Bounds on the magnetization curve of the mixed-spin (1/2, 1) Heisenberg antiferromagnet on a planar tiling (3.4.3.4; 3.4.8.4; 4.8.4.8), J = (1/4, 3/4, 1)

Spins 1/2 (A and B sites) and 1 (C sites) sit on an infinite planar tiling with the polygons (3.4.3.4; 3.4.8.4; 4.8.4.8) around its vertices. Its 2D cell has ten sites (A1, A2, B1 to B4, C1 to C4), and B3(0,−1) is B3 shifted by (0,−1) cells. Each cell's 20 bonds form three symmetry classes:
class 1, J₁ = 1/4: A1–B1, A1–B2, A1–B3(0,−1), A1–B4(0,−1), A2–B1, A2–B2(1,0), A2–B3, A2–B4(1,0) (making a connected net)
class 2, J₂ = 3/4: B1–C1, B1–C3, B2–C3, B2–C4, B3–C1, B3–C2, B4–C2, B4–C4 (making octagons)
class 3, J₃ = 1: C1–C2, C1–C3, C2–C4, C3–C4 (making squares)
H = Σ J Sᵢ·Sⱼ − h Σ Sᶻᵢ counts each bond once, with ħ = 1. Bound the ground-state energy per site e at every h ≥ 0, and the field h* at which all spins become polarized.

Decimal bounds and ranges are rounded outwards (lower ends down, upper ends up), the cone's coefficient of sin²θ up and its highest h down. Gaps come from the rounded bounds.

Let c₁, c₂, c₃ be the mean of ⟨S·S⟩ over each class, and m that of ⟨Sᶻ⟩, which by site letter is m = (1/5)m(A) + (2/5)m(B) + (2/5)m(C). Then e = (1/5)c₁ + (3/5)c₂ + (2/5)c₃ − hm. A piece with total spin T has Tᶻ ≤ T, so any rising line under its levels, plotted against T, is an operator inequality in Tᶻ. Averaged over the piece's symmetry copies, it holds for these means in any state. S₁, S₂, … are a piece's spins as listed, and a sum of spins shares its letter with its quantum number.

The bond A1–B1 has levels −3/4, 1/4 at T = 0, 1, so c₁ ≥ max[−3/4, m(A) + m(B) − 3/4].
The bond B1–C1 has levels −1, 1/2 at T = 1/2, 3/2, so c₂ ≥ max[−1, (3/2)m(B) + (3/2)m(C) − 7/4].
The bond C1–C2 has levels −2, −1, 1 at T = 0, 1, 2, so c₃ ≥ max[−2, 2m(C) − 2, 4m(C) − 3].
(a) On the triangle {B3, C1, C2}, T = S₁+S₂+S₃ gives S₁·S₂ + S₁·S₃ + S₂·S₃ = (1/2)T(T+1) − 19/8. Its lowest level for each T is −2, −1/2, 2 at T = 1/2, 3/2, 5/2, and Tᶻ averages to m(B) + 2m(C). So
  2c₂ + c₃ ≥ max[−2, (3/2)m(B) + 3m(C) − 11/4, (5/2)m(B) + 5m(C) − 17/4].
(b) On the square {C1, C4, C2, C3} (opposite corners first), K = S₁+S₂, L = S₃+S₄ and T = K+L give K·L = (1/2)T(T+1) − (1/2)L(L+1) − (1/2)K(K+1). Its lowest level for each T is −6, −5, −3, 0, 4 at T = 0, 1, 2, 3, 4, and Tᶻ averages to 4m(C). So
  4c₃ ≥ max[−6, 4m(C) − 6, 8m(C) − 7, 12m(C) − 9, 16m(C) − 12].
(c) On the bow tie {C1, B1, C3, B3, C2}, K = S₂+S₃, L = S₄+S₅, M = K+L and T = S₁+M give 3S₁·M + 2S₄·S₅ + 2S₂·S₃ = (3/2)T(T+1) − (3/2)M(M+1) + L(L+1) + K(K+1) − 17/2. Its lowest level for each T is −10, −10, −10, −1, 11 at T = 0, 1, 2, 3, 4, and Tᶻ averages to 2m(B) + 3m(C). So
  10c₂ + 6c₃ ≥ max[−10, 18m(B) + 27m(C) − 28, 24m(B) + 36m(C) − 37].

Minimizing e under these, with c₁ ≤ 1/4, c₂ ≤ 1/2, c₃ ≤ 1, |m(A)| ≤ 1/2, |m(B)| ≤ 1/2 and |m(C)| ≤ 1, gives a broken line:
h | optimal c₁, c₂, c₃ | optimal m(A), m(B), m(C) | e ≥
0 to 1/10 | −3/4, −1/10, −3/2 | −1/2, 1/2, 0 | −81/100 − (1/10)h
1/10 to 1 | −3/4, −5/32, −45/32 | −1/2, 1/2, 3/32 | −129/160 − (11/80)h
1 to 5/2 | 1/4, −5/32, −45/32 | 1/2, 1/2, 3/32 | −97/160 − (27/80)h
5/2 to 11/4 | 1/4, 0, −5/4 | 1/2, 1/2, 1/4 | −9/20 − (2/5)h
11/4 to 9/2 | 1/4, 1/8, −3/4 | 1/2, 1/2, 1/2 | −7/40 − (1/2)h
9/2 to 19/4 | 1/4, 3/8, 0 | 1/2, 1/2, 3/4 | 11/40 − (3/5)h
above 19/4 | 1/4, 1/2, 1 | 1/2, 1/2, 1 | 3/4 − (7/10)h
As e is concave in h, and its slope is at least −7/10, only the corners need proof, each by a positive combination of the inequalities. For example:
  h = 0: e = (1/5)c₁ + (1/25)c₃ + (3/25)(5c₂ + 3c₃) ≥ −3/20 − 3/50 − 3/5 = −81/100
  h = 5/2: e = (3/10)(−m(A)) + (7/20)(−m(B)) + (1/5)(c₁ − m(A) − m(B)) + (3/20)(4c₂ + 2c₃ − 3m(B) − 6m(C)) + (1/10)(c₃ − m(C)) ≥ −3/20 − 7/40 − 3/20 − 33/40 − 3/20 = −29/20
  h = 19/4: e = (3/4)(−m(A)) + (19/20)(−m(B)) + (1/5)(c₁ − m(A) − m(B)) + (1/10)(c₃ − 4m(C)) + (3/20)(4c₂ + 2c₃ − 5m(B) − 10m(C)) ≥ −3/8 − 19/40 − 3/20 − 3/10 − 51/40 = −103/40

Trial states give upper bounds. In the cone state the spins have azimuth 0° at A1, 0° at A2, 180° at B1, 180° at B2, 180° at B3, 180° at B4, 80° at C1, 280° at C2, 280° at C3, 80° at C4 in every cell, and one polar angle θ. So e ≤ −0.4779 sin²θ + (3/4) cos²θ − (7/10)h cos θ, which is least at cos θ ≈ 0.2850 h, up to 1.
State 1 has each class-3 square at its lowest level with T = Tᶻ = 0, and the other spins up: c₁ = 1/4, c₂ = 0, c₃ = −3/2 and m = 3/10, so e ≤ −11/20 − (3/10)h.
State 2 has each class-3 square at its lowest level with T = Tᶻ = 1, shared equally by its sites, and the other spins up: c₁ = 1/4, c₂ = 1/8, c₃ = −5/4 and m = 2/5, so e ≤ −3/8 − (2/5)h.
State 3 has each class-3 square at its lowest level with T = Tᶻ = 2, shared equally by its sites, and the other spins up: c₁ = 1/4, c₂ = 1/4, c₃ = −3/4 and m = 1/2, so e ≤ −1/10 − (1/2)h.
State 4 has each class-3 square at its lowest level with T = Tᶻ = 3, shared equally by its sites, and the other spins up: c₁ = 1/4, c₂ = 3/8, c₃ = 0 and m = 3/5, so e ≤ 11/40 − (3/5)h.
State 5 has all spins up: c₁ = 1/4, c₂ = 1/2, c₃ = 1 and m = 7/10, so e ≤ 3/4 − (7/10)h.

The pieces are added one at a time below. Gaps are relative to 0.550, the size of the trial energy at h = 0. The last column is what the inequalities allow once e is at most the trial energy, before that is rounded.
h | e ≥ from bonds | with (a) | with (b) | with (c) | e ≤ | gap | m over its saturated value
0 | −1.550 | −0.950 | −0.900 | −0.810 | −0.550 (state 1) | 47% | ≤ 0.52
1 | −1.650 | −1.050 | −1.000 | −0.944 | −0.850 (state 1) | 17% | 0.05 to 0.58
2 | −1.950 | −1.350 | −1.300 | −1.282 | −1.175 (state 2) | 19% | 0.33 to 0.72
3 | −2.250 | −1.700 | −1.675 | −1.675 | −1.600 (state 3) | 14% | 0.46 to 0.79
4 | −2.550 | −2.200 | −2.175 | −2.175 | −2.125 (state 4) | 9.1% | 0.65 to 0.86

For 9/2 < h < 19/4 the lower bound meets state 4, which proves a magnetization plateau at m = 3/5, or 6/7 of saturation. Above h = 19/4 the lower bound equals the polarized state's energy, so h* ≤ 19/4 = 4.75. The cone is lower than that state up to h = 3.508. Small tilts εu, with u = 0, 0, 0, 0, 0, 0, 1, −1, −1, 1 on A1, A2, B1, B2, B3, B4, C1, C2, C3, C4, do better. As Σ(uᵢ − uⱼ)² is 0, 8 and 16 by class, they change a cell's energy by ε²/2 times hΣSᵢuᵢ² − ΣJSᵢSⱼ(uᵢ − uⱼ)² = 4h − 19, which is negative for h < 19/4. So h* = 19/4 exactly.